Matching powers in a factorization for a cosine potential between two walls

(a) A particle on 0 < θ < π, with ψ = 0 at both ends, has H = −d²/dθ² + V with V = −6 + (11/4) cos θ − (57/8) cos 2θ + (9/4) cos 3θ − (9/8) cos 4θ (ħ²/2m = 1). E₀ is its lowest energy. Choose the factorization so as to cancel as much of V as possible. Does it give E₀ exactly?
(b) As in (a), with V = −6 + (15/4) cos θ − (57/8) cos 2θ + (9/4) cos 3θ − (9/8) cos 4θ.

Bounds are rounded outwards (lower ones down, upper ones up). Gaps and percentages come from the rounded numbers as printed.

(a) Writing ψ = f(θ) sin θ turns H into −∇² + V on f, where ∇²f = f″ + 2f′ cot θ, with weight sin²θ, and V gains the constant 1. With c = cos θ ∈ [−1, 1] and the constant 1 included, V = −9c⁴ + 9c³ − 21c²/4 − 4c + 1.

For real W(θ), integrating ‖f′ + Wf‖² by parts gives H = A†A + U, with A = d/dθ + W and U = V + div W − W², where div W = W′ + 2W cot θ. As A†A ≥ 0, E₀ ≥ inf U, and a number lies under U if the difference can be written with no negative term. Take W = (ac + b) sin θ, and cancel the coefficients in U of
  c⁴: a² − 9 = 0, take a = 3
  c³: 2ab + 9 = 6b + 9 = 0, so b = −3/2

With W = (3c − 3/2) sin θ,
  div W = 12c² − 9c/2 − 3 and W² = −9c⁴ + 9c³ + 27c²/4 − 9c + 9/4
  U = c/2 − 17/4
  U + 19/4 = c/2 + 1/2 = (1/2)(c + 1) ≥ 0
so E₀ ≥ −19/4 = −4.75, though not with equality, as U isn't constant.

It pays to cancel less. For W = (44c/15 − 8/5) sin θ,
  div W = 176c²/15 − 24c/5 − 44/15 and W² = −1936c⁴/225 + 704c³/75 + 272c²/45 − 704c/75 + 64/25
  U = −89c⁴/225 − 29c³/75 + 79c²/180 + 44c/75 − 337/75
  U + 233/50 = (c + 1/2)²[(c + 1)(91/225 − 89c/225) + 47/5400] + (25/216)(c + 37/50)² ≥ 0
so E₀ ≥ −233/50 = −4.66.

Upper bound. The mean energy of any trial state is at least E₀. Take f = 1 − 2c, so that f′ = 2 sin θ. Averaging over the normalized measure, ⟨cⁿ⁺²⟩/⟨cⁿ⟩ = (n + 1)/(n + 4) and odd moments vanish, so ⟨c²⟩ = 1/4, ⟨c⁴⟩ = 1/8 and ⟨c⁶⟩ = 5/64. Then
  norm = ⟨4c² − 4c + 1⟩ = 1 + 1 = 2
  kinetic = ⟨−4c² + 4⟩ = −1 + 4 = 3
  potential = ⟨−36c⁶ + 72c⁵ − 66c⁴ + 14c³ + 59c²/4 − 8c + 1⟩ = −45/16 − 33/4 + 59/16 + 1 = −51/8
and E₀ ≤ (3 − 51/8)/2 = −27/16 < −1.68.

A more flexible state does better. Take f = 1 − 3c + 6c², so that f′ = (3 − 12c) sin θ. With ⟨c⁸⟩ = 7/128 as well,
  norm = ⟨36c⁴ − 36c³ + 21c² − 6c + 1⟩ = 9/2 + 21/4 + 1 = 43/4
  kinetic = ⟨−144c⁴ + 72c³ + 135c² − 72c + 9⟩ = −18 + 135/4 + 9 = 99/4
  potential = ⟨−324c⁸ + 648c⁷ − 702c⁶ + 288c⁵ + 27c⁴/4 − 159c³/2 + 159c²/4 − 10c + 1⟩ = −567/32 − 1755/32 + 27/32 + 159/16 + 1 = −1945/32
and E₀ ≤ (99/4 − 1945/32)/(43/4) = −1153/344 < −3.35.

So −4.66 ≤ E₀ ≤ −3.35, a gap of 9.0% of the zero-point energy (14.6). Numerically (uncertified) E₀ ≈ −4.639. On the same scale the lower bounds −4.75 and −4.66 miss it by 0.76% and 0.14%, and the upper bounds −1.68 and −3.35 by 20% and 8.8%.

(b) With c = cos θ ∈ [−1, 1] and the constant 1 included, V = −9c⁴ + 9c³ − 21c²/4 − 3c + 1.

Take W = (ac + b) sin θ, and cancel the coefficients in U of
  c⁴: a² − 9 = 0, take a = 3
  c³: 2ab + 9 = 6b + 9 = 0, so b = −3/2

With W = (3c − 3/2) sin θ,
  div W = 12c² − 9c/2 − 3 and W² = −9c⁴ + 9c³ + 27c²/4 − 9c + 9/4
  U = 3c/2 − 17/4
  U + 23/4 = 3c/2 + 3/2 = (3/2)(c + 1) ≥ 0
so E₀ ≥ −23/4 = −5.75, though not with equality, as U isn't constant.

It pays to cancel less. For W = (57c/20 − 7/4) sin θ,
  div W = 57c²/5 − 21c/4 − 57/20 and W² = −3249c⁴/400 + 399c³/40 + 253c²/50 − 399c/40 + 49/16
  U = −351c⁴/400 − 39c³/40 + 109c²/100 + 69c/40 − 393/80
  U + 82/15 = (c + 2/3)²[(c + 1)(429/400 − 351c/400) + 59/400] + (7c/600 + 43/3600) ≥ 0
so E₀ ≥ −82/15 > −5.47.

Upper bound. Take f = 1 − 2c, so that f′ = 2 sin θ. Averaging over the normalized measure, ⟨cⁿ⁺²⟩/⟨cⁿ⟩ = (n + 1)/(n + 4) and odd moments vanish, so ⟨c²⟩ = 1/4, ⟨c⁴⟩ = 1/8 and ⟨c⁶⟩ = 5/64. Then
  norm = ⟨4c² − 4c + 1⟩ = 1 + 1 = 2
  kinetic = ⟨−4c² + 4⟩ = −1 + 4 = 3
  potential = ⟨−36c⁶ + 72c⁵ − 66c⁴ + 18c³ + 43c²/4 − 7c + 1⟩ = −45/16 − 33/4 + 43/16 + 1 = −59/8
and E₀ ≤ (3 − 59/8)/2 = −35/16 < −2.18.

A more flexible state does better. Take f = 1 − 5c + 8c², so that f′ = (5 − 16c) sin θ. With ⟨c⁸⟩ = 7/128 as well,
  norm = ⟨64c⁴ − 80c³ + 41c² − 10c + 1⟩ = 8 + 41/4 + 1 = 77/4
  kinetic = ⟨−256c⁴ + 160c³ + 231c² − 160c + 25⟩ = −32 + 231/4 + 25 = 203/4
  potential = ⟨−576c⁸ + 1296c⁷ − 1425c⁶ + 687c⁵ − 41c⁴/4 − 283c³/2 + 263c²/4 − 13c + 1⟩ = −63/2 − 7125/64 − 41/32 + 263/16 + 1 = −8107/64
and E₀ ≤ (203/4 − 8107/64)/(77/4) = −4859/1232 < −3.94.

So −5.47 ≤ E₀ ≤ −3.94, a gap of 10% of the zero-point energy (14.8). Numerically (uncertified) E₀ ≈ −5.433. On the same scale the lower bounds −5.75 and −5.47 miss it by 2.1% and 0.25%, and the upper bounds −2.18 and −3.94 by 22% and 10%.